A few dressed operators in place of all of T1 and T2: 5 electrons in 8 orbitals of Al₃ as a straight chain with spacing 3.30 Å

Al₃, as a straight chain with spacing 3.30 Å. We keep 5 electrons in 8 delocalized ROHF/cc-pVDZ orbitals of the doublet, named by their main parts, and freeze the other 34. Filled in the mean field: 1 = s(Al1) + s(Al3), 2 = s(Al1) − s(Al3). Half filled: 3 = p(Al2). Empty: 4 = p(Al1) + p(Al3) + p′(Al2), 5 = p′(Al1) − p′(Al3), 6 = p(Al1) − p(Al3), 7 = p′(Al1) + p′(Al3), 8 = p(Al1) + p(Al3) − p′(Al2).

H = Σ h_pq E_pq + ½ Σ (pq|rs)(E_pq E_rs − δ_qr E_ps), where E_pq = a_p†a_q + b_p†b_q, and a and b annihilate up and down electrons. Our bounds are for this finite model, defined by these rounded integrals, with h_pq = h_qp, (pq|rs) = (qp|rs) = (rs|pq) and all others zero. All energies are in millihartree.
h11 = −1045, h22 = −1025, h33 = −736, h44 = −799, h55 = −813, h66 = −813, h77 = −756, h88 = −696, h37 = −58, h48 = −44
(11|11) = 216, (11|22) = 216, (11|33) = 147, (11|44) = 178, (11|55) = 196, (11|66) = 196, (11|77) = 186, (11|88) = 160, (22|22) = 218, (22|33) = 140, (22|44) = 173, (22|55) = 193, (22|66) = 193, (22|77) = 183, (22|88) = 154, (33|33) = 224, (33|44) = 171, (33|55) = 152, (33|66) = 146, (33|77) = 177, (33|88) = 207, (44|44) = 182, (44|55) = 166, (44|66) = 179, (44|77) = 171, (44|88) = 190, (55|55) = 195, (55|66) = 178, (55|77) = 186, (55|88) = 154, (66|66) = 195, (66|77) = 171, (66|88) = 162, (77|77) = 188, (77|88) = 176, (88|88) = 239
(12|12) = 142, (13|13) = 6, (14|14) = 23, (15|15) = 33, (16|16) = 33, (17|17) = 28, (18|18) = 12, (23|23) = 5, (24|24) = 21, (25|25) = 33, (26|26) = 33, (27|27) = 27, (28|28) = 12, (34|34) = 6, (35|35) = 26, (36|36) = 2, (37|37) = 33, (38|38) = 9, (45|45) = 6, (46|46) = 84, (47|47) = 6, (48|48) = 47, (56|56) = 9, (57|57) = 91, (58|58) = 3, (67|67) = 7, (68|68) = 36, (78|78) = 6
(11|37) = 19, (11|48) = 27, (22|37) = 21, (22|48) = 30, (33|37) = −41, (33|48) = −40, (44|37) = −6, (44|48) = −6, (55|37) = 19, (55|48) = 17, (66|37) = 13, (66|48) = 24, (77|37) = −1, (77|48) = −1, (88|37) = −34, (88|48) = −47
(12|35) = 52, (12|46) = 100, (12|57) = 105, (12|68) = 66, (13|17) = 12, (13|25) = 13, (14|18) = 16, (14|26) = 27, (15|23) = 12, (15|27) = 30, (16|24) = 27, (16|28) = 19, (17|25) = 30, (18|26) = 20, (23|27) = 11, (24|28) = 16, (34|38) = −5, (34|47) = 1, (34|56) = 4, (34|78) = 5, (35|46) = 39, (35|57) = 46, (35|68) = 24, (36|45) = 3, (36|58) = 2, (36|67) = 3, (37|48) = 30, (38|47) = 4, (38|56) = 1, (38|78) = −4, (45|58) = 4, (45|67) = 6, (46|57) = 74, (46|68) = 54, (47|56) = 6, (47|78) = 1, (56|78) = 5, (57|68) = 48, (58|67) = 4

Can we bound the energy E of the lowest doublet to within 1.5 with a few well-chosen sums of cubic operators? The variational 2-RDM (two-electron reduced density matrix) lower bound, or bootstrap, is a semidefinite program. Its unknowns are the one- and two-body moments (expectation values), and it minimizes ⟨H⟩ under conditions that the true state meets. The moments that it finds, the minimizer, need not be those of any state. They can be taken real, and averaged over spin rotations and the changes of orbitals' signs that leave H unchanged. For an open shell, averaging over rotations makes the program smaller but the bound weaker. We start with the sum rules ⟨N⟩ = 5, ⟨E_pq N⟩ = 5⟨E_pq⟩ and ⟨S²⟩ = ¾, and with ⟨O†O⟩ ≥ 0 for every O that removes two electrons (the P condition), adds two (Q) or moves one (G). The three-index conditions T1 and T2 are large, so we impose them only on a few chosen operators, such as eigenvectors of their matrices at the current minimizer. Each can give a separate inequality, or a row of a small matrix, which covers their combinations too. At each step we try further conditions, shortlist them by their results, and from that list keep the cheapest that meets the target, or else the cheapest that gains at least two thirds as much as the best.

For orbital 1, say, α1 = a1†a1, β1 = b1†b1, α1′ = 1 − α1, n1 = E11, m1 = 2 − n1, q1 = n1 − 1, S1 is its spin, and z1, s1 and d1 project on zero, single and double occupation. A configuration lists the number of electrons in each orbital. The upper bound comes from a truncated configuration-interaction (CI) trial state, here multireference CISD (up to two electrons moved from 22100000 or 11110100), at −3334.47. Its main configurations, with their weights rounded down, are 22100000 92.9%, 11110100 1.4%, 11101010 1.3%, 11100101 0.54%, 20100200 0.51%, 02100200 0.48%. We build several such states with the help of full CI, which is affordable here, and pick one with a small error. Full CI also guides the search, by showing how much is left to gain. Numbers are computed in floating point unless they are called proved. Proved bounds are rounded outwards. Unproved energies and gains can be off by 1 in their last digit, as we round them so that they add up. Working uses the printed numbers, an expectation value given without working uses the unrounded moments, and a 0 may be a small number rounded.

Step 1. P, Q and G give −3339.72, which leaves a gap of 5.25. We show a few of the moments, rounded, in units of 10⁻⁴. We mostly pick ones that differ a lot from the trial state's, or that a test below depends on.
moment | meaning | trial state | minimizer
d7 | orbital 7 doubly occupied | 50 | 108
n5 | electrons in orbital 5 | 330 | 824
q3 | excess electrons in p(Al2) | 30 | −828
s3 | p(Al2) singly occupied | 9966 | 9152
S5·S7 | spin correlation of orbital 5 and orbital 7 | −101 | −204
E12E64 | electrons from orbital 2 to orbital 1 and from orbital 4 to orbital 6 | −345 | −612
E21E75 | electrons from orbital 1 to orbital 2 and from orbital 5 to orbital 7 | −288 | −468
Against the trial state, the minimizer changes the terms of H that move no electrons by +16.3. Among the others, it saves most on moving two electrons from orbitals 2 and 4 to orbitals 1 and 6 (−5.4), then two electrons from orbitals 1 and 5 to orbitals 2 and 7 (−3.3), then two electrons from orbitals 1 and 2 to orbitals 5 and 7 (−3.0).

Erdahl's T1 condition is ⟨O†O + OO†⟩ ≥ 0 for any sum O of products of three annihilators. The three-body terms cancel. T2 is like T1, but for products of a creator followed by two annihilators.
We count one eigenvector for each spin multiplet, and mark the quartets with a star. T1's lowest eigenvalues are −129, −125, −112, −98, −73, −64, −57, −51, −50, −27, −22, −8.8, −4.1, −3.6*. T2's lowest eigenvalues are −179, −160, −155, −143, −134, −132, −122, −121, −119, −119, −112, −102, −101, −96. The lowest eigenvector of T2 begins 0.43 a3†a3b1 + 0.43 b3†b3b1 + 0.38 a1†b2a2 + 0.29 a4†a4b1 − 0.28 a2†a2b1. These terms carry 68% of its weight, and on their own give ⟨O†O + OO†⟩ = 285, so the small terms are what makes it negative.

To find the numbered tests, we scan thousands of simple three-index inequalities at the minimizer, and pick a few that it breaks, favouring short ones with a large estimated gain.

(1) This tests a diagonal element of T2 on orbitals 5 and 7, with u = b7†a5a7, writing (u,v) for ⟨u†v + vu†⟩.
(u,u) = ⟨α5α7β7′ + α5′α7′β7⟩ = ⟨½ n7 − d7 + ⅔ S5·S7⟩ = ½(395) − 108 + ⅔(−204) = −46.5, which is impossible. The trial state gives 7.7.

T2′ extends T2 by letting each of its two squares add its own single annihilators, on any of the same orbitals, to O. Three sets in braces give the orbitals for each of O's three factors. Eigenvectors halfway to the trial state are taken at the mean of its moments and the minimizer's.
A condition's cost is its number of Lagrange multipliers: one for an equation or inequality, and r(r + 1)/2 for each spin block with r rows, which makes 6304 for P, Q and G. Its gain is the rise in the bound when we add it and solve again.
To search for good orbitals for a type of condition, we estimate the gains of many choices, solve with up to three of the most promising, and list the best. Other candidates may just take the orbitals of a numbered test. In all we solve with 12 conditions, and list 11.
condition | cost | gain
lowest T2 eigenvector | 1 | 0.21
(1) alone | 1 | 0.02
12 lowest T1 eigenvectors as separate inequalities | 12 | 1.33
12 lowest T2 eigenvectors as separate inequalities | 12 | 0.58
11 lowest T1 eigenvectors halfway to the trial state as one matrix | 66 | 2.07
12 lowest T1 eigenvectors as one matrix | 78 | 1.58
12 lowest T2 eigenvectors as one matrix | 78 | 0.64
12 lowest T2 eigenvectors halfway to the trial state as one matrix | 78 | 1.00
15 lowest T1 eigenvectors as one matrix | 106 | 1.59
T2′ on the commutators [H, a_p] | 300 | 0.00
T1 on {1,2}{4,6}{3,5,7} | 378 | 0.85
We keep the 11 lowest T1 eigenvectors halfway to the trial state as one matrix, and the gap falls to 3.18.

Step 2.
moment | meaning | trial state | minimizer
q3 | excess electrons in p(Al2) | 30 | −263
z1 | orbital 1 empty | 178 | 286
S1·S2 | spin correlation of orbital 1 and orbital 2 | −264 | −215
S2·S3 | spin correlation of orbital 2 and p(Al2) | 0 | −200
E51E72 | electrons from orbital 1 to orbital 5 and from orbital 2 to orbital 7 | −1134 | −1570

T1's lowest eigenvalues are −126, −123, −72, −64, −39, −33, −26, −22*, −18, −16, −14*, −14, −13, −4.2. T2's lowest eigenvalues are −201, −176, −163, −157, −141, −125, −119, −118, −115, −107, −105, −100, −95, −93. The lowest eigenvector of T2 begins 0.53 a2†b3a1 − 0.46 a2†a3b1 + 0.27 a2†b5a2 − 0.25 b3†b5b3 − 0.25 a3†b5a3. These terms carry 69% of its weight, and on their own give ⟨O†O + OO†⟩ = −24.

(2) This tests a diagonal element of T2 on orbitals 1 and 2, with u = b1†a1a2.
(u,u) = ⟨α1β1′α2 + α1′β1α2′⟩ = ⟨½ m1 − z1 + ⅔ S1·S2⟩ = ½(826) − 286 + ⅔(−215) ≈ −16.3, which is impossible. The trial state gives 0.1.

We solve with 11 conditions, and list 10.
condition | cost | gain
lowest T1 eigenvector | 1 | 0.06
T2 on {1}†{1}{2} | 4 | 0.01
12 lowest T1 eigenvectors as separate inequalities | 12 | 0.35
12 lowest T2 eigenvectors as separate inequalities | 12 | 0.26
12 lowest T1 eigenvectors as one matrix | 58 | 0.38
12 lowest T2 eigenvectors as one matrix | 78 | 0.27
12 lowest T2 eigenvectors halfway to the trial state as one matrix | 78 | 0.33
T1 on {1,2}{3,5}{4,6} | 172 | 0.03
12 lowest T1 eigenvectors in one matrix with those kept | 234 | 0.63
24 lowest T2 eigenvectors as one matrix | 277 | 0.36
We keep the 12 lowest T1 eigenvectors in one matrix with those kept, and the gap falls to 2.55.

Step 3.
moment | meaning | trial state | minimizer
q3 | excess electrons in p(Al2) | 30 | −204
q3n5 | excess electrons in p(Al2) times electrons in orbital 5 | 18 | −308
S2·S3 | spin correlation of orbital 2 and p(Al2) | 0 | −137
S3·S5 | spin correlation of p(Al2) and orbital 5 | 0 | −98
E51E72 | electrons from orbital 1 to orbital 5 and from orbital 2 to orbital 7 | −1134 | −1370

T1's lowest eigenvalues are −62, −59, −48, −30, −29, −23, −17, −16, −15, −15, −13, −12, −7.2, −6.9*. T2's lowest eigenvalues are −202, −160, −126, −123, −113, −110, −105, −103, −101, −101, −98, −95, −89, −86. The lowest eigenvector of T2 begins 0.44 a2†b3a3 + 0.41 b3†b3b2 + 0.41 a3†a3b2 + 0.36 a2†b2a2 − 0.21 a1†a2b1. These terms carry 70% of its weight, and on their own give ⟨O†O + OO†⟩ = −10.

(3) This tests the amplitude for moving a pair from orbital 5 to orbital 7 with the T2 operators u = b7†a3a5, v = b5†a3a7 and w = b2†a2a5.
(u,u) = ⟨α3α5β7′ + α3′α5′β7⟩ = ⟨¼ n5 + ¼ n7 + ¼ q3n5 − ¼ q3n7 − ¼ n5n7 + ⅓ S3·S5 + ⅓ S3·S7 + ⅓ S5·S7⟩ = 49
(v,v) = ⟨α3β5′α7 + α3′β5α7′⟩ = ⟨¼ n5 + ¼ n7 − ¼ q3n5 + ¼ q3n7 − ¼ n5n7 + ⅓ S3·S5 + ⅓ S3·S7 + ⅓ S5·S7⟩ = 88
(w,w) = ⟨α2β2′α5 + α2′β2α5′⟩ = ⟨½ m2 − z2 + ⅔ S2·S5⟩ = 158
(u,v) = ⟨−a7†b7†b5a5⟩ = ⟨−½ E75²⟩ = −84
(u,w) = ⟨−a2†b7†b2a3⟩ = ⟨⅙ E73m2 − ⅓ E72E23⟩ = 62
(v,w) = 0
For O = 3u + 2v − w, (O,O) = 9(49) + 4(88) + 158 + 12(−84) − 6(62) − 4(0) = −429, which is impossible. The trial state gives 394.

condition | cost | gain
(3) with any coefficients | 6 | 0.03
12 lowest T1 eigenvectors as separate inequalities | 12 | 0.22
12 lowest T2 eigenvectors as separate inequalities | 12 | 0.14
24 lowest T2 eigenvectors as separate inequalities | 24 | 0.22
12 lowest T1 eigenvectors halfway to the trial state as one matrix | 58 | 0.41
12 lowest T1 eigenvectors as one matrix | 78 | 0.39
12 lowest T2 eigenvectors as one matrix | 78 | 0.18
12 lowest T2 eigenvectors halfway to the trial state as one matrix | 78 | 0.28
12 lowest T1 eigenvectors in one matrix with those kept | 564 | 0.60
We keep the 12 lowest T1 eigenvectors halfway to the trial state as one matrix, and the gap falls to 2.14.

Step 4.
moment | meaning | trial state | minimizer
q3 | excess electrons in p(Al2) | 30 | −199
n5n7 | electrons in orbital 5 times electrons in orbital 7 | 135 | 267
S3·S5 | spin correlation of p(Al2) and orbital 5 | 0 | −116
E53E64 | electrons from p(Al2) to orbital 5 and from orbital 4 to orbital 6 | 5 | −176
E64E75 | electrons from orbital 4 to orbital 6 and from orbital 5 to orbital 7 | 0 | −88
Against the trial state, the minimizer changes the terms of H that move no electrons by +3.84. Among the others, it saves most on moving two electrons from p(Al2) and orbital 4 to orbitals 5 and 6 (−1.34), then two electrons from orbitals 4 and 5 to orbitals 6 and 7 (−1.30), then two electrons from orbitals 1 and 2 to orbitals 5 and 7 (−1.30).

T1's lowest eigenvalues are −20, −16, −15, −15, −13, −11, −9.9, −9.1*, −8.3, −7.5, −6.1*, −6.1, −3.3. T2's lowest eigenvalues are −128, −128, −120, −117, −99, −95, −94, −92, −72, −66, −65, −62, −61, −60.

(4) This tests the amplitude for moving a pair from orbital 5 to orbital 7 with the T2 operators u = b7†a3a5 and v = b5†a3a7.
(u,u) = ⟨α3α5β7′ + α3′α5′β7⟩ = ⟨¼ n5 + ¼ n7 + ¼ q3n5 − ¼ q3n7 − ¼ n5n7 + ⅓ S3·S5 + ⅓ S3·S7 + ⅓ S5·S7⟩ = ¼(482) + ¼(312) + ¼(−296) − ¼(−101) − ¼(267) + ⅓(−116) + ⅓(29) + ⅓(−133) ≈ 9.7
(v,v) = ⟨α3β5′α7 + α3′β5α7′⟩ = ⟨¼ n5 + ¼ n7 − ¼ q3n5 + ¼ q3n7 − ¼ n5n7 + ⅓ S3·S5 + ⅓ S3·S7 + ⅓ S5·S7⟩ = ¼(482) + ¼(312) − ¼(−296) + ¼(−101) − ¼(267) + ⅓(−116) + ⅓(29) + ⅓(−133) ≈ 107
(u,v) = ⟨−a7†b7†b5a5⟩ = ⟨−½ E75²⟩ = −½(152) = −76
For O = 3u + 2v, (O,O) = 9(9.7) + 4(107) + 12(−76) ≈ −397, which is impossible. The trial state gives 220.

We solve with 11 conditions, and list 10.
condition | cost | gain
lowest T1 eigenvector | 1 | 0.01
lowest T2 eigenvector | 1 | 0.13
(4) with any coefficients | 3 | 0.04
12 lowest T1 eigenvectors as separate inequalities | 12 | 0.15
12 lowest T2 eigenvectors as separate inequalities | 12 | 0.14
12 lowest T1 eigenvectors as one matrix | 58 | 0.15
12 lowest T2 eigenvectors halfway to the trial state as one matrix | 67 | 0.21
12 lowest T2 eigenvectors as one matrix | 78 | 0.18
T2 on {2,5,7}†{2,3}{5,7} | 378 | 0.05
12 lowest T1 eigenvectors in one matrix with those kept | 882 | 0.29
We keep the 12 lowest T2 eigenvectors halfway to the trial state as one matrix, and the gap falls to 1.93.

Step 5.
moment | meaning | trial state | minimizer
d5 | orbital 5 doubly occupied | 88 | 169
q3 | excess electrons in p(Al2) | 30 | −226
s3 | p(Al2) singly occupied | 9966 | 9676
E73 | an electron from p(Al2) to orbital 7 | −73 | −16
E53E75 | electrons from p(Al2) to orbital 5 and from orbital 5 to orbital 7 | 35 | −156

T1's lowest eigenvalues are −15, −15, −7.2, −5.3, −4.7, −4.5, −4.1, −3.1, −1.5, −1.5*, −1.3, −0.7*. T2's lowest eigenvalues are −66, −64, −63, −53, −50, −48, −47, −44, −43, −43, −42, −37, −36, −34. The lowest eigenvector of T2 begins 0.47 a5†b5a3 − 0.33 a5†a7b5 − 0.32 a7†b3a3 + 0.32 a7†b7a7 − 0.26 a5†a5b3. These terms carry 60% of its weight, and on their own give ⟨O†O + OO†⟩ = 29.

(5) This tests the amplitude for moving an electron from p(Al2) to orbital 7 with the T2 operators u = b5†a5a7 and v = b7†a3a7.
(u,u) = ⟨α5β5′α7 + α5′β5α7′⟩ = ⟨½ n5 − d5 + ⅔ S5·S7⟩ = ½(488) − 169 + ⅔(−113) ≈ −0.3, which is already impossible
(v,v) = ⟨α3α7β7′ + α3′α7′β7⟩ = ⟨½ n7 − d7 + ⅔ S3·S7⟩ = ½(301) − 70 + ⅔(−9) = 74.5
(u,v) = ⟨−a5†b7†b5a3⟩ = ⟨−⅙ E73n5 − ⅓ E53E75⟩ = −⅙(144) − ⅓(−156) = 28
For O = 3u − v, (O,O) = 9(−0.3) + 74.5 − 6(28) ≈ −96, which is impossible. The trial state gives 262.

condition | cost | gain
(5) with any coefficients | 3 | 0.00
12 lowest T1 eigenvectors as separate inequalities | 12 | 0.27
12 lowest T2 eigenvectors as separate inequalities | 12 | 0.06
12 lowest T1 eigenvectors as one matrix | 58 | 0.27
12 lowest T2 eigenvectors halfway to the trial state as one matrix | 67 | 0.19
12 lowest T2 eigenvectors as one matrix | 78 | 0.07
12 lowest T2 eigenvectors in one matrix with those kept | 277 | 0.11
12 lowest T1 eigenvectors in one matrix with those kept | 882 | 0.36
We keep the 12 lowest T1 eigenvectors as separate inequalities, and the gap falls to 1.66.

Step 6.
moment | meaning | trial state | minimizer
q3 | excess electrons in p(Al2) | 30 | −223
s3 | p(Al2) singly occupied | 9966 | 9678
n5n7 | electrons in orbital 5 times electrons in orbital 7 | 135 | 266
q3n5 | excess electrons in p(Al2) times electrons in orbital 5 | 18 | −163
E73 | an electron from p(Al2) to orbital 7 | −73 | 1

T1's lowest eigenvalues are −9.5, −9.4, −5.5, −5.4, −2.0, −1.9, −1.7, −1.7, −1.2*, −1.2, −0.9*, −0.8. T2's lowest eigenvalues are −55, −53, −52, −42, −39, −38, −34, −34, −33, −31, −31, −31, −30, −29. The lowest eigenvector of T2 begins 0.28 a2†b2a1 + 0.28 b5†b7b2 + 0.27 a5†a5b1 + 0.24 b3†b3b1 + 0.24 a1†b2a2. These terms carry 34% of its weight, and on their own give ⟨O†O + OO†⟩ = 385.

(6) This tests the amplitude for moving a pair from orbital 5 to orbital 7 with the T2 operators u = b7†a3a5, v = b5†a3a7 and w = b7†a5a7.
(u,u) = ⟨α3α5β7′ + α3′α5′β7⟩ = ⟨¼ n5 + ¼ n7 + ¼ q3n5 − ¼ q3n7 − ¼ n5n7 + ⅓ S3·S5 + ⅓ S3·S7 + ⅓ S5·S7⟩ = 28
(v,v) = ⟨α3β5′α7 + α3′β5α7′⟩ = ⟨¼ n5 + ¼ n7 − ¼ q3n5 + ¼ q3n7 − ¼ n5n7 + ⅓ S3·S5 + ⅓ S3·S7 + ⅓ S5·S7⟩ = 106
(w,w) = ⟨α5α7β7′ + α5′α7′β7⟩ = ⟨½ n7 − d7 + ⅔ S5·S7⟩ = 5
(u,v) = ⟨−a7†b7†b5a5⟩ = ⟨−½ E75²⟩ = −68
(u,w) = ⟨−a7†a3α5 + a7†a3β7⟩ = ⟨½ E73n7 − ⅙ E73n5 + ⅙ E53E75⟩ = −16
(v,w) = ⟨−a5†b5†b7a3⟩ = ⟨−½ E53E57⟩ = 20
For O = 2u + v + w, (O,O) = 4(28) + 106 + 5 + 4(−68) + 4(−16) + 2(20) = −73, which is impossible. The trial state gives 152.

We solve with 10 conditions, and list 9.
condition | cost | gain
(6) with any coefficients | 6 | 0.01
12 lowest T1 eigenvectors as separate inequalities | 12 | 0.03
12 lowest T2 eigenvectors as separate inequalities | 12 | 0.08
12 lowest T1 eigenvectors as one matrix | 58 | 0.05
12 lowest T2 eigenvectors halfway to the trial state as one matrix | 67 | 0.16
12 lowest T2 eigenvectors as one matrix | 78 | 0.08
T2 on {5,7}†{3,5,7}{3,5,7} | 192 | 0.02
12 lowest T2 eigenvectors in one matrix with those kept | 277 | 0.11
12 lowest T1 eigenvectors in one matrix with those kept | 1362 | 0.12
We keep the 12 lowest T2 eigenvectors halfway to the trial state as one matrix, and the gap falls to 1.50.

These six additions cost 504, and meet the target, to these digits. Leaving out each addition in turn would lose 0.00, 0.13, 0.29, 0.14, 0.27 and 0.16. For comparison, P, Q and G would leave 1.65 with all of T1 at a cost of 15792, or 0.79 with all of T2′ at a cost of 164856.

For the member of the multiplet with Sz = S, which S₊ annihilates, instead of the average over rotations, P, Q and G alone would cost 18200 and leave an energy gap of 2.66.

For the conditions that we kept, the Lagrange multipliers write H as a constant plus terms with nonnegative expectation values (a sum-of-squares certificate, too long to print). Rounding them and the trial state, checking in exact arithmetic and rounding the result outwards proves −3335.97 ≤ E ≤ −3334.46. Strictly, that window is slightly wider than the target.
Evaluating the certificate in the trial state shows where the remaining gap is, rounded so as to add up: 0.42 in P, 0.04 in Q, 0.43 in G, 0.16 in step 2's addition, 0.07 in step 3's addition, 0.06 in step 4's addition, 0.25 in step 5's addition and 0.07 in step 6's addition. The other condition has under 0.01. Full CI gives −3335.24, so 0.77 of the gap is the trial state's own error.